Is the CCSD density matrix that of any state? The bromomethyl anion (H₂CBr⁻) with C–H at 2.2 Å, (8e, 7o)

The model geometry is Cs, with these bond lengths in Å: C–Br 2.11; each C–H 1.12. Angles: H1–C–H2 100°, H1–C–Br 96°. From there C–H1 and C–H2 are set to 2.2 Å, the pieces moving rigidly. H is the Coulomb Hamiltonian of 8 electrons in the 7 natural orbitals of a ¹A′ CASSCF/cc-pVDZ solution, with 18 inner orbitals (13 a′, 5 a″) kept full. This finite model is defined by its integrals in double precision, and its lower bounds say nothing about the continuum.

Orbitals (Cs labels; main atomic weights):
1 (a′): σ(C–Br); C 2s 80%, Br 4p 17%
2 (a′): σ(C–Br); Br 4p 53%, C 2p 32%
3 (a″): σ(C–H); H 1s 60%, C 2p 39%
4 (a′): σ(C–H); H 1s 57%, C 2p 40%
5 (a′): σ*(C–H); C 2p 58%, H 1s 39%
6 (a″): σ*(C–H); C 2p 59%, H 1s 40%
7 (a′): σ*(C–Br); C 2p 65%, Br 4p 27%

The determinant Φ with occupations |2222000⟩ lies at −2611.0621 hartree. E is H's lowest singlet eigenvalue, in millihartree (mEh) from there, and −E will be called the correlation energy. Which positivity conditions do the CCSD moments break, and does that take the CCSD energy below E?

Energy bounds are rounded outwards (lower ones down, upper ones up), and the Hartree–Fock, MP2, CCSD and CCSD(T) energies towards E. The bounds' gaps, and the percentages that follow, come from the printed numbers.

⟨H⟩ is linear in the one- and two-electron density matrices (the moments), so its minimum under conditions that every state obeys is a lower bound, here certified in interval arithmetic. The minimizing moments are called the optimum. With annihilators a, occupations n = a†a and their total N, ⟨B†B⟩ ≥ 0 for any linear combination B of monomials aa (D), a†a† (Q) or a†a (G). For aaa (T1) or a†aa (T2), the three-electron terms cancel in ⟨B†B + BB†⟩ ≥ 0. The moments are spin-invariant, and obey the sum rules ⟨X(N − 8)⟩ = ⟨XS_z⟩ = 0 for X = 1 or a†a.

Full CI (260 ¹A′ functions) gives a state Ψ with the leading weights |2222000⟩ 0.732, |2211110⟩ 0.102, |2220200⟩ 0.049, |2202020⟩ 0.043, |2022002⟩ 0.014, |2220020⟩ 0.013. Ψ proves E ≤ −167.295 and is numerically exact, so a lower bound's gap to that is its own slack. MP2, CCSD (iterated from the CISD amplitudes) and CCSD(T) are floating-point values for the same H, on the restricted Hartree–Fock solution that Φ relaxes to. Its HOMO–LUMO gap is 0.39 hartree. In mEh from Φ, it lies at −4.088, MP2 at −112.425, CCSD at −164.629 and CCSD(T) at −168.570.

The CCSD moments are symmetrized matrix elements between its left (Λ) and right states. They obey the sum rules and give its energy, but since the two states differ, squares need not be positive. Like the optima, they are uncertified. In this selection, n with no arrow counts both spins, and S is an orbital's spin.
rounded mean of | Ψ | CCSD | DQG+T1+T2 | DQG
n₁ | 1.983 | 1.985 | 1.982 | 1.961
n₂ | 1.953 | 1.956 | 1.951 | 1.935
n₃ | 1.752 | 1.749 | 1.748 | 1.743
n₄ | 1.734 | 1.727 | 1.731 | 1.720
n₅ | 0.265 | 0.271 | 0.269 | 0.291
n₆ | 0.257 | 0.260 | 0.261 | 0.277
n₇ | 0.056 | 0.053 | 0.058 | 0.072
a†₅↑a†₅↓a₄↓a₄↑ | −0.219 | −0.228 | −0.222 | −0.238
a†₆↑a†₆↓a₃↓a₃↑ | −0.208 | −0.216 | −0.212 | −0.232
a†₇↑a†₇↓a₂↓a₂↑ | −0.132 | −0.136 | −0.133 | −0.147
S₅·S₆ | −0.078 | −0.089 | −0.078 | −0.081
S₃·S₄ | −0.078 | −0.089 | −0.077 | −0.072

An eigenvalue is the least value of a condition's mean square over B with coefficients of norm 1. For the CCSD moments:
condition | eigenvalue | its operator B
D | −0.0038 | 0.72 a₅↓a₅↑ − 0.68 a₆↓a₆↑ + 0.12 a₄↓a₄↑ − 0.10 a₃↓a₃↑ + …
Q | −0.0040 | 0.78 a†₃↑a†₃↓ − 0.59 a†₄↑a†₄↓ + 0.14 a†₆↑a†₆↓ + …
G | −0.0041 | 0.67 a†₃↑a₅↑ + 0.67 a†₃↓a₅↓ − 0.18 a†₄↑a₆↑ − 0.18 a†₄↓a₆↓ + 0.14 a†₆↑a₄↑ + …
T1 | −0.0012 | 0.71 a₅↓a₅↑a₁↑ − 0.56 a₆↓a₆↑a₁↑ + 0.23 a₅↓a₅↑a₄↑ + 0.16 a₇↓a₅↑a₂↑ − 0.15 a₇↑a₅↓a₂↑ + …
T2 | −0.0092 | 0.40 n₅↓a₄↑ + 0.36 n₅↑a₄↑ − 0.32 a†₄↓a₅↓a₅↑ + 0.28 a†₆↓a₅↓a₃↑ + 0.26 n₆↑a₄↑ + …

CCSD violates D, for example on orbitals 4 [σ(C–H)] and 5, 6 [σ*(C–H)]. Take B₁ = a₄↓a₄↑, B₂ = a₅↓a₅↑ and B₃ = a₆↓a₆↑.
rounded mean of | Ψ | CCSD
B₁†B₁ = n₄↑n₄↓ | 0.8117 | 0.8009
B₂†B₂ = n₅↑n₅↓ | 0.0778 | 0.0730
B₃†B₃ = n₆↑n₆↓ | 0.0736 | 0.0677
B₁†B₂ = a†₄↑a†₄↓a₅↓a₅↑ | −0.2187 | −0.2284
B₁†B₃ = a†₄↑a†₄↓a₆↓a₆↑ | −0.1123 | −0.1056
B₂†B₃ = a†₅↑a†₅↓a₆↓a₆↑ | 0.0491 | 0.0541
For B = B₁ + 4B₂ − 2B₃, the last column gives ⟨B†B⟩ = 0.8009 + 16×0.0730 + 4×0.0677 − 8×0.2284 + 4×0.1056 − 16×0.0541 = −0.0307, against 0.2649 in Ψ.

CCSD violates Q, for example on orbitals 3, 4 [σ(C–H)] and 6 [σ*(C–H)]. Take B₁ = a†₆↑a†₆↓, B₂ = a†₄↑a†₄↓ and B₃ = a†₃↑a†₃↓.
rounded mean of | Ψ | CCSD
B₁†B₁ = (1−n₆↑)(1−n₆↓) = 1 − n₆↑ − n₆↓ + n₆↑n₆↓ | 0.8170 | 0.8080
B₂†B₂ = (1−n₄↑)(1−n₄↓) = 1 − n₄↑ − n₄↓ + n₄↑n₄↓ | 0.0778 | 0.0735
B₃†B₃ = (1−n₃↑)(1−n₃↓) = 1 − n₃↑ − n₃↓ + n₃↑n₃↓ | 0.0693 | 0.0634
B₁†B₂ = a₆↓a₆↑a†₄↑a†₄↓ = a†₄↑a†₄↓a₆↓a₆↑ | −0.1123 | −0.1056
B₁†B₃ = a₆↓a₆↑a†₃↑a†₃↓ = a†₃↑a†₃↓a₆↓a₆↑ | −0.2076 | −0.2158
B₂†B₃ = a₄↓a₄↑a†₃↑a†₃↓ = a†₃↑a†₃↓a₄↓a₄↑ | 0.0480 | 0.0528
For B = B₁ − 2B₂ + 5B₃, the last column gives ⟨B†B⟩ = 0.8080 + 4×0.0735 + 25×0.0634 + 4×0.1056 − 10×0.2158 − 20×0.0528 = −0.1046, against 0.2739 in Ψ.

CCSD violates G, for example on orbitals 3, 4 [σ(C–H)] and 5, 6 [σ*(C–H)]. Take B₁ = a†₅↓a₃↓, B₂ = a†₆↓a₄↓ and B₃ = a†₃↑a₅↑.
rounded mean of | Ψ | CCSD
B₁†B₁ = n₃↓(1−n₅↓) = n₃↓ − n₃↓n₅↓ | 0.7968 | 0.7847
B₂†B₂ = n₄↓(1−n₆↓) = n₄↓ − n₄↓n₆↓ | 0.7943 | 0.7820
B₃†B₃ = (1−n₃↑)n₅↑ = n₅↑ − n₃↑n₅↑ | 0.0533 | 0.0456
B₁†B₂ = a†₃↓a₅↓a†₆↓a₄↓ = −a†₃↓a†₆↓a₅↓a₄↓ | 0.0366 | 0.0412
B₁†B₃ = a†₃↓a₅↓a†₃↑a₅↑ = a†₃↑a†₃↓a₅↓a₅↑ | −0.1052 | −0.0973
B₂†B₃ = a†₄↓a₆↓a†₃↑a₅↑ = a†₃↑a†₄↓a₆↓a₅↑ | −0.1619 | −0.1730
For B = B₁ + 2B₂ + 9B₃, the last column gives ⟨B†B⟩ = 0.7847 + 4×0.7820 + 81×0.0456 + 4×0.0412 − 18×0.0973 − 36×0.1730 = −0.2083, against 0.7157 in Ψ.

CCSD violates T2, for example on orbitals 3, 4 [σ(C–H)], 5, 6 [σ*(C–H)] and 7 [σ*(C–Br)]. Take B₁ = a†₃↓a₅↑a₄↑, B₂ = a†₅↓a₆↑a₅↑ and B₃ = a†₇↓a₇↑a₆↑, with {B₁†, B₃} = 0 (braces are anticommutators).
rounded mean of | Ψ | CCSD
{B₁†, B₁} = (1−n₃↓)n₄↑n₅↑ + n₃↓(1−n₄↑)(1−n₅↑) = n₃↓ − n₃↓n₄↑ − n₃↓n₅↑ + n₄↑n₅↑ | 0.026090 | 0.025847
{B₂†, B₂} = n₅↑(1−n₅↓)n₆↑ + (1−n₅↑)n₅↓(1−n₆↑) | 0.002890 | 0.002731
{B₃†, B₃} = n₆↑n₇↑(1−n₇↓) + (1−n₆↑)(1−n₇↑)n₇↓ | 0.003997 | 0.001974
{B₁†, B₂} = −[n₅↑ + (1−n₅↑)]a†₄↑a†₅↓a₆↑a₃↓ = −a†₄↑a†₅↓a₆↑a₃↓ | 0.001999 | 0.005895
{B₂†, B₃} = −[n₆↑ + (1−n₆↑)]a†₅↑a†₇↓a₇↑a₅↓ = −a†₅↑a†₇↓a₇↑a₅↓ | 0.001614 | 0.001724
For B = B₁ − 4B₂ + 3B₃, the last column gives ⟨B†B + BB†⟩ = 0.025847 + 16×0.002731 + 9×0.001974 − 8×0.005895 − 24×0.001724 = −0.001227, against 0.053575 in Ψ.

The lower bounds L are:
conditions | L | gap over −E | seconds
DQ | −526.038 | 214% | 0.05
DQG | −183.504 | 9.7% | 0.09
DQG+T1 | −176.878 | 5.7% | 0.2
DQG+T1+T2 | −168.570 | 0.76% | 1.3
Each comes with an identity ⟨H⟩ − L = a sum of squares, which holds for any moments that obey the sum rules. Split by condition, the certificates found give, in mEh:
certificate | moments | D | Q | G | T1 | T2 | rounding | ⟨H⟩ − L
DQ | Ψ | 84.260 | 274.482 | – | – | – | 0.001 | 358.743
DQ | CCSD | 77.481 | 283.929 | – | – | – | −0.001 | 361.409
DQG | Ψ | 0.492 | 6.042 | 9.674 | – | – | 0.001 | 16.209
DQG | CCSD | 0.397 | 5.675 | 12.803 | – | – | 0.000 | 18.875
DQG+T1 | Ψ | 0.000 | 1.413 | 4.922 | 3.248 | – | 0.000 | 9.583
DQG+T1 | CCSD | 0.000 | 1.183 | 8.321 | 2.746 | – | −0.001 | 12.249
DQG+T1+T2 | Ψ | 0.000 | 0.036 | 0.232 | 0.014 | 0.992 | 0.001 | 1.275
DQG+T1+T2 | CCSD | 0.000 | 0.016 | 0.235 | 0.025 | 3.666 | −0.001 | 3.941

CCSD is at least 2.666 mEh above E (about 1.6% of −E), although no state has its moments. CCSD(T) lies within the last pair of printed bounds, which do not say on which side of E it is. MP2 is at least 54.870 mEh above E (about 33% of −E).